Lower bounds from spin-reflection positivity for [12]annulene in the Hubbard model

The molecule is C₁₂H₁₂, with the SMILES C1=CC=CC=CC=CC=CC=C1. Its 12 carbons, numbered in that order, have one π orbital each, and the 12 bonds are 1–2–…–12 and 1–12. The Hamiltonian is H = −t Σ hᵢⱼ + U Σ nᵢ↑nᵢ↓, where hᵢⱼ = Σσ (c†ᵢσ cⱼσ + h.c.) hops along a bond. Here t = 1 and U = 2, so energies are in units of t.

E(M) is the lowest energy of this finite lattice model with 12 π electrons and Sᶻ = M, that is, with total spin at least M. We certify these energies and the spin gap.

Bounds are rounded outwards (lower ones down, upper ones up), unless marked ≈. Differences and percentages come from the printed numbers, and errors marked < are rounded up.

Atoms 1, 3, 5, 7, 9 and 11 form one sublattice, against six in the other, and we start from half the difference, M = 0. Exchange particles and holes for the down spins, with a sign on one sublattice. A state becomes a 924×924 matrix W, indexed by the occupations a of six up electrons and b of six down holes. H acts as L(W) = TW + WT + D∘W, where T is the spinless hopping, ∘ multiplies entries, and D(a, b) = 12 − 2a·b. The cross term is minus a Gram matrix.

Replacing a Hermitian W by |W| can't raise that term and changes no other, so some lowest state has W₀ ⪰ 0 (Lieb). If W ≻ 0 and L(W) ⪰ eW, then E(0) tr(W₀W) = tr(W₀L(W)) ≥ e tr(W₀W). This matrix form of Barta's bound needs only 924×924 factorizations for 853,776 amplitudes. The Hückel levels are ±2, ±1.732 (twice), ±1 (twice) and 0 (twice). W = 1 has L(W) = 2T, so the lowest six give e ≈ 2×(−7.464) = −14.928. The best determinant found gives −9.33794 and a converged Lanczos vector −10.04176. Errors below are measured from the latter, as shares of the correlation energy between the two, 0.70382.

The matrix exp(−βT) is a projected spin-density-wave state, and multiplying its entries by exp(−gD), a Gutzwiller factor, keeps it positive. With tr W² = 1 and δ = 10⁻⁷ added to the diagonal, the largest e and the Rayleigh quotient bracket E(0) (a dash is below −100):

β | g = 0 | g = 0.05 | g = 0.1 | g = 0.2 | g = 0.3
0.3 | [−11.9, −6.1] | [−12.1, −5.7] | [−12.3, −5.3] | [−12.7, −4.5] | [−13.0, −3.8]
0.5 | [−10.93, −8.2] | [−11.2, −7.9] | [−11.4, −7.5] | [−11.8, −6.7] | [−12.2, −5.8]
0.7 | [−21, −9.11] | [−10.85, −9.0] | [−10.76, −8.8] | [−11.2, −8.1] | [−11.6, −7.3]
1.5 | [–, −9.42] | [−47, −9.71] | [−22, −9.88] | [−10.46, −9.88] | [−10.79, −9.48]
3 | [–, −9.16] | [−61, −9.53] | [−32, −9.79] | [−21, −9.971] | [−17.3, −9.73]
10 | [–, −9.09] | [–, −9.47] | [−64, −9.73] | [−38, −9.93] | [−28, −9.73]

The best lower bound here, at β = 1.5 and g = 0.2, errs by 59%, and the best upper bound, at β = 3 and g = 0.2, by 10%. The latter state's own lower bound is worse than that of W = 1. Lanczos vectors grown from W = 1 needn't be positive, so δ is tuned for their lower bounds.

steps | least eigenvalue of W | δ | E(0) ≥ | error | E(0) ≤ | error
4 | −0.03 | 0.1 | −12.29 | 319% | −7.923 | 301%
8 | −0.007 | 0.03 | −10.74 | 99% | −9.879 | 23%
12 | −0.001 | 0.01 | −10.90 | 122% | −10.0338 | 1.1%
16 | −2×10⁻⁴ | 0.003 | −10.22 | 25% | −10.04157 | 0.027%
24 | −2×10⁻⁷ | 3×10⁻⁵ | −10.0459 | 0.59% | −10.04176 | <0.002%

After 56 Lanczos steps, W's eigenvalues begin 0.643, 0.643, 0.129, 0.129 and 0.129. With δ = 10⁻⁷ it proves −10.04177 ≤ E(0) ≤ −10.04176, in 8.2 s. Other sectors go the same way.

M | size of W | free electrons | E(M) ≥ | E(M) ≤ | E(M) − E(M − 1)
0 | 924 | −14.928 | −10.0418 | −10.0417 | –
1 | 792 | −14.928 | −9.8958 | −9.8957 | [0.1459, 0.1461]
2 | 495 | −12.928 | −8.5851 | −8.5850 | [1.3106, 1.3108]
3 | 220 | −10.928 | −7.0413 | −7.0412 | [1.5437, 1.5439]
4 | 66 | −7.464 | −4.8245 | −4.8244 | [2.2167, 2.2169]
5 | 12 | −4.000 | −2.4776 | −2.4775 | [2.3468, 2.3470]
6 | 1 | 0.000 | 0.0000 | 0.0000 | [2.4775, 2.4776]

So the ground state is a singlet, and the lowest state of higher spin is 0.1459 to 0.1461 above it, against 0.000 for free electrons.